Adding strictly correlated electrons to 6 sites of a triangular lattice

A finite lattice model has any number of electrons, at most one per site. Along two unit vectors at 60°, the sites are A (1,0), B (2,0), C (0,1), D (1,1), E (2,1), F (0,2):

   A B
  C D E
   F

The Coulomb pair energy 100/r is rounded to w = 100, 58, 50 at squared distances r² = 1, 3, 4. For 0 ≤ x ≤ 0.9 the mean occupations are ρ = A 0.1 + x, B 0.7, C x, D 0.5, E 0.8, F x. A plan is a mixture of configurations (lists of occupied sites) with these means, and V(x) is the least mean repulsion of any plan.

The pair energies are
    B   C   D   E   F
A 100 100 100  58  58
B      58 100 100  50
C         100  50 100
D             100 100
E                  58

Lower bounds. For a potential u on the sites, let c be the least of repulsion minus summed u over the 64 configurations. Averaging over a plan gives V(x) ≥ c + Σ u_i ρ_i(x), a line of slope u_A + u_C + u_F. Each u below is optimal at the stated x, and a configuration that attains c is in brackets.
1. At x = 0, u = (158, 200, 108, 200, 200, 108) has c = 258 − 558 = −300 (ABE) and Σuρ = 415.8 + 374x, so V ≥ 115.8 + 374x.
2. At x = 0.9, u = (358, 308, 358, 400, 266, 316) has c = 866 − 1740 = −874 (ABCDF) and Σuρ = 664.2 + 1032x, so V ≥ −209.8 + 1032x.
3. Lines 1 and 2 cross at x ≈ 0.49, where u = (258, 258, 250, 300, 250, 208) has c = 466 − 1016 = −550 (ABCE) and Σuρ = 556.4 + 716x, so V ≥ 6.4 + 716x.
4. Lines 1 and 3 cross at x ≈ 0.32, where u = (216, 258, 166, 258, 216, 166) has c = 300 − 732 = −432 (ABD) and Σuρ = 504 + 548x, so V ≥ 72 + 548x.
5. Lines 2 and 3 cross at x ≈ 0.68, where u = (316, 308, 308, 350, 266, 266) has c = 732 − 1464 = −732 (ABCEF) and Σuρ = 635 + 890x, so V ≥ −97 + 890x.
6. Lines 1 and 4 cross at x ≈ 0.25, where u = (200, 242, 150, 242, 200, 150) has c = 300 − 684 = −384 (ABD) and Σuρ = 470.4 + 500x, so V ≥ 86.4 + 500x.
7. Lines 3 and 4 cross at x ≈ 0.39, where u = (224, 250, 216, 292, 242, 208) has c = 424 − 924 = −500 (ABEF) and Σuρ = 537 + 648x, so V ≥ 37 + 648x.
8. Lines 3 and 5 cross at x ≈ 0.59, where u = (284, 276, 276, 326, 242, 242) has c = 508 − 1128 = −620 (ABDF) and Σuρ = 578.2 + 802x, so V ≥ −41.8 + 802x.
9. Lines 2 and 5 cross at x ≈ 0.79, where u = (316, 308, 316, 366, 274, 282) has c = 732 − 1496 = −764 (ABCEF) and Σuρ = 649.4 + 914x, so V ≥ −114.6 + 914x.
10. Lines 3 and 8 cross at x ≈ 0.56, where u = (258, 250, 250, 300, 242, 216) has c = 424 − 966 = −542 (ABEF) and Σuρ = 544.4 + 724x, so V ≥ 2.4 + 724x.
11. Lines 5 and 8 cross at x ≈ 0.63, where u = (292, 284, 284, 326, 242, 242) has c = 466 − 1102 = −636 (ABCE) and Σuρ = 584.6 + 818x, so V ≥ −51.4 + 818x.
12. Lines 5 and 9 cross at x ≈ 0.73, where u = (316, 308, 308, 358, 274, 274) has c = 732 − 1480 = −748 (ABCEF) and Σuρ = 645.4 + 898x, so V ≥ −102.6 + 898x.
13. Lines 2 and 9 cross at x ≈ 0.81, where u = (350, 308, 350, 400, 274, 316) has c = 732 − 1598 = −866 (ABCEF) and Σuρ = 669.8 + 1016x, so V ≥ −196.2 + 1016x.

Upper bounds. At both ends, and wherever the highest line changes, a plan attains it:
x = 0: 0.5 BE + 0.2 BD + 0.2 DE + 0.1 ADE costs 0.5·100 + 0.2·100 + 0.2·100 + 0.1·258 = 115.8.
Lines 1 and 6, x = 29.4/126 = 7/30: 0.3 ADE + 7/30 BCE + 7/30 BEF + 0.2 BD + 1/30 ABE costs 0.3·258 + (7/30)·208 + (7/30)·208 + 0.2·100 + (1/30)·258 = 3046/15.
Lines 6 and 4, x = 14.4/48 = 0.3: 0.3 ADE + 0.3 BCE + 0.2 BEF + 0.1 ABD + 0.1 BDF costs 0.3·258 + 0.3·208 + 0.2·208 + 0.1·300 + 0.1·250 = 236.4.
Lines 4 and 7, x = 35/100 = 0.35: 0.35 BCE + 0.3 ADE + 0.2 BDF + 0.15 ABEF costs 0.35·208 + 0.3·258 + 0.2·250 + 0.15·424 = 263.8.
Lines 7 and 3, x = 30.6/68 = 0.45: 0.3 ADE + 0.25 ABEF + 0.2 BCD + 0.2 BCEF + 0.05 BCE costs 0.3·258 + 0.25·424 + 0.2·258 + 0.2·416 + 0.05·208 = 328.6.
Lines 3 and 10, x = 4/8 = 0.5: 0.3 ABEF + 0.2 ADE + 0.2 BCD + 0.2 BCEF + 0.1 ACDE costs 0.3·424 + 0.2·258 + 0.2·258 + 0.2·416 + 0.1·508 = 364.4.
Lines 10 and 8, x = 44.2/78 = 17/30: 11/30 ABEF + 7/30 ACDE + 0.2 BCD + 2/15 BCEF + 1/15 ADEF costs (11/30)·424 + (7/30)·508 + 0.2·258 + (2/15)·416 + (1/15)·474 = 1238/3.
Lines 8 and 11, x = 9.6/16 = 0.6: 0.3 ABEF + 0.3 ACDE + 0.2 BCEF + 0.1 ABDF + 0.1 BCD costs 0.3·424 + 0.3·508 + 0.2·416 + 0.1·508 + 0.1·258 = 439.4.
Lines 11 and 5, x = 45.6/72 = 19/30: 0.3 ACDE + 4/15 BCEF + 0.2 ABDF + 1/6 ABEF + 1/15 ABCE costs 0.3·508 + (4/15)·416 + 0.2·508 + (1/6)·424 + (1/15)·466 = 1400/3.
Lines 5 and 12, x = 5.6/8 = 0.7: 0.3 ACDE + 0.2 ABCEF + 0.2 ABDF + 0.2 BCEF + 0.1 ABEF costs 0.3·508 + 0.2·732 + 0.2·508 + 0.2·416 + 0.1·424 = 526.
Lines 12 and 9, x = 12/16 = 0.75: 0.35 ABCEF + 0.25 ACDE + 0.2 ABDF + 0.15 BCEF + 0.05 ADEF costs 0.35·732 + 0.25·508 + 0.2·508 + 0.15·416 + 0.05·474 = 570.9.
Lines 9 and 13, x = 81.6/102 = 0.8: 0.5 ABCEF + 0.2 ACDE + 0.1 ABDF + 0.1 ADEF + 0.1 BCDF costs 0.5·732 + 0.2·508 + 0.1·508 + 0.1·474 + 0.1·508 = 616.6.
Lines 13 and 2, x = 13.6/16 = 0.85: 0.5 ABCEF + 0.15 ABDF + 0.15 ACDE + 0.15 ACDEF + 0.05 BCDF costs 0.5·732 + 0.15·508 + 0.15·508 + 0.15·824 + 0.05·508 = 667.4.
x = 0.9: 0.5 ABCEF + 0.2 ACDEF + 0.1 ABCDF + 0.1 ABDF + 0.1 ACDE costs 0.5·732 + 0.2·824 + 0.1·866 + 0.1·508 + 0.1·508 = 719.
Mixing neighbouring plans attains it in between, so V is exact throughout. Its greatest sag below its end-to-end chord is 88.8, and relative to that the largest gap was 67% with 2 lines, 18% with 3 or 4, 4.6% with 5 or 6, 3.3% with 7, 1.6% with 8 and 0.78% with 9 to 12.

At a kink two potentials are optimal, so their difference stops a combination of counts n from fluctuating:
x | slope | in every optimal plan
7/30 | 374 → 500 | n(ABCDF) = 2
0.3 | 500 → 548 | n(ABCDEF) = 3
0.35 | 548 → 648 | 25n(C) + 21n(F) + 17n(D) + 13n(E) + 4n(A) − 4n(B) = 34, and also n(ABCD) = 2
0.45 | 648 → 716 | 17n(AC) + 4n(BDE) = 25
0.5 | 716 → 724 | n(F) − n(BE) = −1
17/30 | 724 → 802 | n(ABCDF) = 3
0.6 | 802 → 818 | n(ABC) = 2
19/30 | 818 → 890 | n(ABCDEF) = 4
0.7 | 890 → 898 | n(DEF) = 2
0.75 | 898 → 914 | n(CDF) = 2
0.8 | 914 → 1016 | n(ACDF) = 3
0.85 | 1016 → 1032 | n(AC) − n(E) = 1
For any bias b between 374 and 500, V(x) − bx is least at x = 7/30. Of the slope's overall rise of 658, the kinks where the total number is sharp carry 48 at x = 0.3 (three electrons) and 72 at x = 19/30 (four electrons).